Classical spins with pseudo-dipolar terms on the trillium lattice, with J₁, P₁ and P₂

The infinite trillium lattice has sites (2,1,−1), (0,0,0), (−1,2,1), (1,−1,2), repeated with periods (4,0,0), (0,4,0) and (0,0,4), with metric R² = x² + y² + z². Each site has a classical unit vector S in three dimensions, and each pair of class 1 has the energy J₁ S·S′ + P₁(n·S)(n·S′) and each pair of class 2 has the energy P₂(n·S)(n·S′). For the separation (x, y, z) from S to S′, n is the shortest integer vector along it.

class | R² | example | pairs per site
1 | 6 | (2,1,−1) to (0,0,0) | 3
2 | 14 | (0,0,0) to (3,2,1) | 6

Bound the ground-state energy per site, E₀, for (J₁, P₁, P₂) = (−2, 3, 2), (−5, −3, −2), (3, 1, 2) and (3, 3, 1).

Decimal bounds are rounded outwards (lower ones down, upper ones up). Gaps come from the printed bounds.

The Luttinger–Tisza method relaxes |S| = 1 on every site to ⟨|S|²⟩ = 1 on average. The energy is then a quadratic form in Fourier modes, so E₀ ≥ min λ(k), where λ is the lowest eigenvalue of Λ = ½ Σ M e^(ik·r), summed over the separations r from one sublattice to another, with M the matrix of a bond S·MS′. Here k·r = ux + vy + wz, and the sublattices are those of (0,0,0), (1,−1,2), (2,1,−1) and (−1,2,1). The entries of Λ are too long to list.

Symmetric points of the zone, with some exact eigenvalues, are:
k₁ = (0°, 0°, 0°): 4P₁ − J₁ − 24P₂, −J₁ − 5P₁ − 2P₂ (×3), P₁ − J₁ − 6P₂ (×2), and six more
k₂ = (45°, 0°, 0°)
k₃ = (45°, 45°, 0°): 4P₂ − J₁ − 2P₁ (×2), and ten more
k₄ = (45°, 45°, 45°): 4P₁ + 8P₂ (×4), and eight more

For (−2, 3, 2), the largest singular value of M is 16 in class 1 and 28 in class 2, so term by term E₀ ≥ −3·16 − 6·28 = −216.
In floating point, λ = −36.5495, −23.8751, −66.4401, −38.2487 at the symmetric points. The least found is −66.4401, at k₃. A grid of N steps along each reciprocal period misses at most B(2π/N)²/8, where B sums bounds on Λ's second derivatives in those phases. With B = 729/4, the grids N = 8, 64, 8192 (refined only where needed, in interval arithmetic) each have the least λ = −66.4401, and so prove E₀ ≥ −80.5, −66.66, −66.4402, in 50 s.
Noncoplanar spins, optimized in the 8-site cell with periods (4,0,0), (0,4,4), (0,4,−4) (directions not listed), have energies per site, coupling by coupling, of (−1.9471, −8.2348, −56.2582) and E ≤ −66.4401. So −66.4402 ≤ E₀ ≤ −66.4401. Relative to the size of the upper bound, the gaps were 225% (terms) and 0.00015% (Luttinger–Tisza, all from the grid and rounding).

For (−5, −3, −2), the largest singular value of M is 23 in class 1 and 28 in class 2, so term by term E₀ ≥ −3·23 − 6·28 = −237.
Here λ = −90.2252, −30.2933, −37.9452, −28 at the symmetric points. The least found is −90.2259, at k = (0.1°, 0.1°, 0.1°). With B = 1521/8, the grids N = 8, 64, 8192 have the least λ = −90.2252, −90.2252, −90.2259, and so prove E₀ ≥ −104.9, −90.46, −90.2260, in 8 s.
Noncoplanar spins with periods (4,0,0), (0,4,0), (0,0,4), pointing along [1991,136,136] at (0,0,0); [1991,−136,136] at (3,2,1); [1991,136,−136] at (1,3,2); [1991,−136,−136] at (2,1,3), have energies (−14.81509, −16.93826, −58.47182) and E ≤ −90.2251. So −90.2260 ≤ E₀ ≤ −90.2251. The gaps were 163% (terms) and 0.0010% (Luttinger–Tisza).

For (3, 1, 2), the largest singular value of M is 9 in class 1 and 28 in class 2, so term by term E₀ ≥ −3·9 − 6·28 = −195.
Here λ = −47, −27.1401, −56.3621, −27.3205 at the symmetric points. The least found is −57.0530, at k = (31.2°, 31.2°, 0°). With B = 1383/8, the grids N = 8, 64, 8192 have the least λ = −56.9821, −57.0523, −57.05297, and so prove E₀ ≥ −70.4, −57.27, −57.0530, in 40 s. The eigenvector there would need |S|² = (0.75, 0.75, 1.25, 1.25) on the sublattices.
Noncoplanar spins, optimized in the 8-site cell with periods (4,0,0), (0,4,4), (0,4,−4) (directions not listed), have energies (2.8045, −2.5427, −56.6239) and E ≤ −56.3621. So −57.0530 ≤ E₀ ≤ −56.3621. The gaps were 246% (terms) and 1.2% (Luttinger–Tisza).

For (3, 3, 1), the largest singular value of M is 21 in class 1 and 14 in class 2, so term by term E₀ ≥ −3·21 − 6·14 = −147.
Here λ = −26.2216, −22.1035, −33.5159, −27.3205 at the symmetric points. The least found is −38.0879, at k = (22°, 22°, 22°). With B = 855/8, the grids N = 8, 64, 8192 have the least λ = −38.0817, −38.0817, −38.08789, and so prove E₀ ≥ −46.4, −38.22, −38.0879, in 20 s. The eigenvector there would need |S|² = (1.351, 0.883, 0.883, 0.883) on the sublattices.
Noncoplanar spins, optimized in the 16-site cell with periods (4,0,4), (0,4,4), (4,4,−8) (directions not listed), have energies (0.0604, −13.9103, −22.5458) and E ≤ −36.3957. So −38.0879 ≤ E₀ ≤ −36.3957. The gaps were 304% (terms) and 4.6% (Luttinger–Tisza).